Delsarte–Yudin bounds for 17 particles on the sphere S³ with the flat-topped repulsion exp(−(r/1.5)³)

N = 17 classical particles lie on the unit sphere in ℝ⁴, and r is the chord between two. The energy E sums exp(−(r/1.5)³) over all 136 pairs, and E₀ is its minimum. Particles may coincide.

Bounds, including those on the energy's second difference in N, are rounded outwards (lower ones down, upper ones up). Gaps and the slack on the trial come from the printed bounds, and shares of the slack are rounded so that they add up.

Write exp(−(r/1.5)³) as f(t), with t = x·y = 1 − r²/2. The zonal polynomials of S³ are P₁ = t, P₂ = (4t² − 1)/3, P₃ = 2t³ − t, P₄ = (16t⁴ − 12t² + 1)/5, P₅ = (16t⁵ − 16t³ + 3t)/3, … By the addition theorem, each structure factor S_k = 1 + (2/17) Σ_pairs P_k(t) is a sum of squares. For h = Σ c_k P_k,
E = 144.5 c₀ − 8.5 h(1) + Σ_pairs (f − h) + 8.5 Σ_(k≥1) c_k S_k,
so E₀ ≥ 144.5 c₀ − 8.5 h(1) if h ≤ f and c₁, c₂, … ≥ 0. Numerically f = 0.473 + 0.507 P₁ + 0.106 P₂ − 0.0437 P₃ − 0.0291 P₄ − 0.00821 P₅ − 0.00226 P₆ + … The negative P₃ term rules out h = f.

Linear programs find h, and interval arithmetic proves h ≤ f. The dual optimum (uncertified) gives a particle w partners at each contact point t, and its first negative S_k shows the least degree worth trying next.
degree | t (w) with w ≥ 0.01 | f(t) | lower bound | next S_k ≤ −0.002 (k ≤ 20) | seconds
1 | −0.063 (16) | 0.399 | 54.31 | S₂ = −4.3 | 0.03
2 | −0.25 (13.6), 1 (2.4) | 0.31, 1 | 56.234 | – | 0.06

The best of 300 descents puts the particles on 5 sites, to within r = 0.02: 2 sites holding 4 and 3 sites holding 3. Pairs of sites lie at t = −0.348 (×1), −0.265 (×6), −0.176 (×3). Its S_k start 0.0086, 0.19, 6.4, 4.2, 1.3, 3.9. Its verified energy gives 56.234 ≤ E₀ ≤ 56.425. Random positions average 64.395, so the correlation energy (the amount that the upper bound saves) is 7.970. Relative to the correlation energy, the gap is 27% at degree 1 and 2.4% at 2.

A short certificate is exactly
h = 0.4479 + 0.482 P₁ + 0.07 P₂,
with h ≤ f proved on 16 subintervals. It has h(1) = 0.9999 against f(1) = 1, so E₀ ≥ 56.222. Its slack on the trial is 0.203. From unrounded values, the S_k supply 74.0% of that, including S₁ (17.5%) and S₂ (56.5%). The table shares out the rest, assigning the trial's pairs to the nearest local minimum of f − h.
t | P₁, P₂ | f | h | pairs | share of slack
−0.251 | −0.251, −0.249 | 0.3096 | 0.3095 | 115 | 25.0%
1 | 1, 1 | 1.0000 | 0.9999 | 21 | 1.0%

The same h gives E₀ ≥ 0.22395N² − 0.49995N for every N.
N | lower | trial's sites × occupancy | upper
15 | 42.88950 | 5×3 | 42.89914
16 | 49.332 | 1×4 + 4×3 | 49.478
17 | 56.222 | 2×4 + 3×3 | 56.425
18 | 63.560 | 3×4 + 2×3 | 63.753
19 | 71.346 | 4×4 + 1×3 | 71.475
With the best bounds for 17, this puts E₀(18) − 2E₀(17) + E₀(16) between 0.04 and 0.77.

Must particles come close? If all pairs have r ≥ r₀, h ≤ f is only needed there, and degree 20 gives E ≥ 56.251 for r₀ = 0.05, E ≥ 56.297 for r₀ = 0.1 and E ≥ 56.477 for r₀ = 0.2. The last exceeds the upper bound, so every ground state has a pair with r < 0.2.